A stack of four layers of electrons and holes

Fermions with the Coulomb interaction fill parallel planes, each with density 1/(πr_s²) and a neutralizing background in that plane, with no tunnelling. In Hartree units, we bound the ground-state energy per particle, ε, for d = 0.4, 1 and 2.

Layer | Height z | Charge | r_s | Flavours | Principal masses
1 | 0 | −1 | 1 | 2 | 1
2 | d | 1 | 0.6 | 6 | 2, 8
3 | 3d | 1 | 1.5 | 2 | 0.5
4 | 4d | −1 | 1 | 1 | 1

Bounds on ε are rounded outwards (lower ones down, upper ones up). Gaps and the trial's gain come from the printed numbers.

A layer with ν flavours has kinetic energy at least t = 1/(ν m r_s²), and its Fermi sea has the exchange energy −8/(3π√ν r_s), with m the masses' geometric mean and exchange reduced by the ellipse. From above, each layer is independently a sea, a polarized sea or a crystal (a polarized determinant of Gaussians on a triangular lattice). Let x be its share of the particles.

Layer | Share x | t | Exchange | Best state | Kinetic | Potential
1 | 9/47 | 0.5000 | −0.600 | sea | 0.5000 | −0.6002
2 | 25/47 | 0.1157 | −0.561 | polarized | 0.6944 | −1.3734
3 | 4/47 | 0.4444 | −0.400 | sea | 0.4444 | −0.4001
4 | 9/47 | 1.0000 | −0.849 | sea | 1.0000 | −0.8488
So Σxt = 0.3866 and ε ≤ −0.347.

From below (Onsager, Lieb–Narnhofer), smear each charge of layer i, and its background, over a ball of radius Rᵢ, and let zᵢⱼ be the layers' distances. By Newton's theorem that can only lower repulsion, and leaves attraction alone if Rᵢ + Rⱼ ≤ zᵢⱼ. The smeared energy is positive, once the self-energies 3x/(5R) are added. A sheet's potential is −2πn|z|, so unsmearing the backgrounds costs xᵢ⟨|zᵢⱼ + h − h′| − zᵢⱼ⟩/r_s,j² for each ordered pair of layers, h and h′ being heights in their balls. Within a layer that's 18xR/(35r_s²). For hollow shells 3/5 and 18/35 become 1/2 and 2/3.

d = 0.4 | 1 | 2 | 3 | 4
R | 0.156 | 0.244 | 0.162 | 0.238
R/r_s | 0.16 | 0.41 | 0.11 | 0.24
self-energy | 0.7365 | 1.3080 | 0.3152 | 0.4827
own background | 0.0154 | 0.1854 | 0.0032 | 0.0234
Opposite charges about touch for 1–2 (0.156 + 0.244 ≤ 0.4) and 3–4 (0.162 + 0.238 ≤ 0.4). No two layers' balls overlap. So ε ≥ 0.3866 − 2.8424 − 0.2274, which certifies −2.684.

d = 1 | 1 | 2 | 3 | 4
R | 0.48 | 0.52 | 0.43 | 0.57
R/r_s | 0.48 | 0.87 | 0.29 | 0.57
self-energy | 0.2394 | 0.6137 | 0.1188 | 0.2016
own background | 0.0473 | 0.3951 | 0.0084 | 0.0561
Opposite charges about touch for 1–2 (0.48 + 0.52 ≤ 1) and 3–4 (0.43 + 0.57 ≤ 1). No two layers' balls overlap. So ε ≥ 0.3866 − 1.1735 − 0.5069, which certifies −1.294.

d = 2 | 1 | 2 | 3 | 4
R | 1.08 | 0.65 | 1.04 | 0.96
R/r_s | 1.1 | 1.1 | 0.69 | 0.96
self-energy | 0.1064 | 0.4910 | 0.0491 | 0.1197
own background | 0.1064 | 0.4939 | 0.0202 | 0.0945
Opposite charges about touch for 3–4 (1.04 + 0.96 ≤ 2). No two layers' balls overlap. So ε ≥ 0.3866 − 0.7662 − 0.7150, which certifies −1.095.

ε ≥ | d = 0.4 | d = 1 | d = 2
equal shells | −2.367 (R = 0.2) | −1.247 (R = 0.5) | −1.205 (R = 0.63)
unequal shells | −2.277 | −1.241 | −1.146
unequal balls | −2.684 | −1.294 | −1.095
best gap/0.734, the trial's gain over Σxt | 263% | 122% | 102%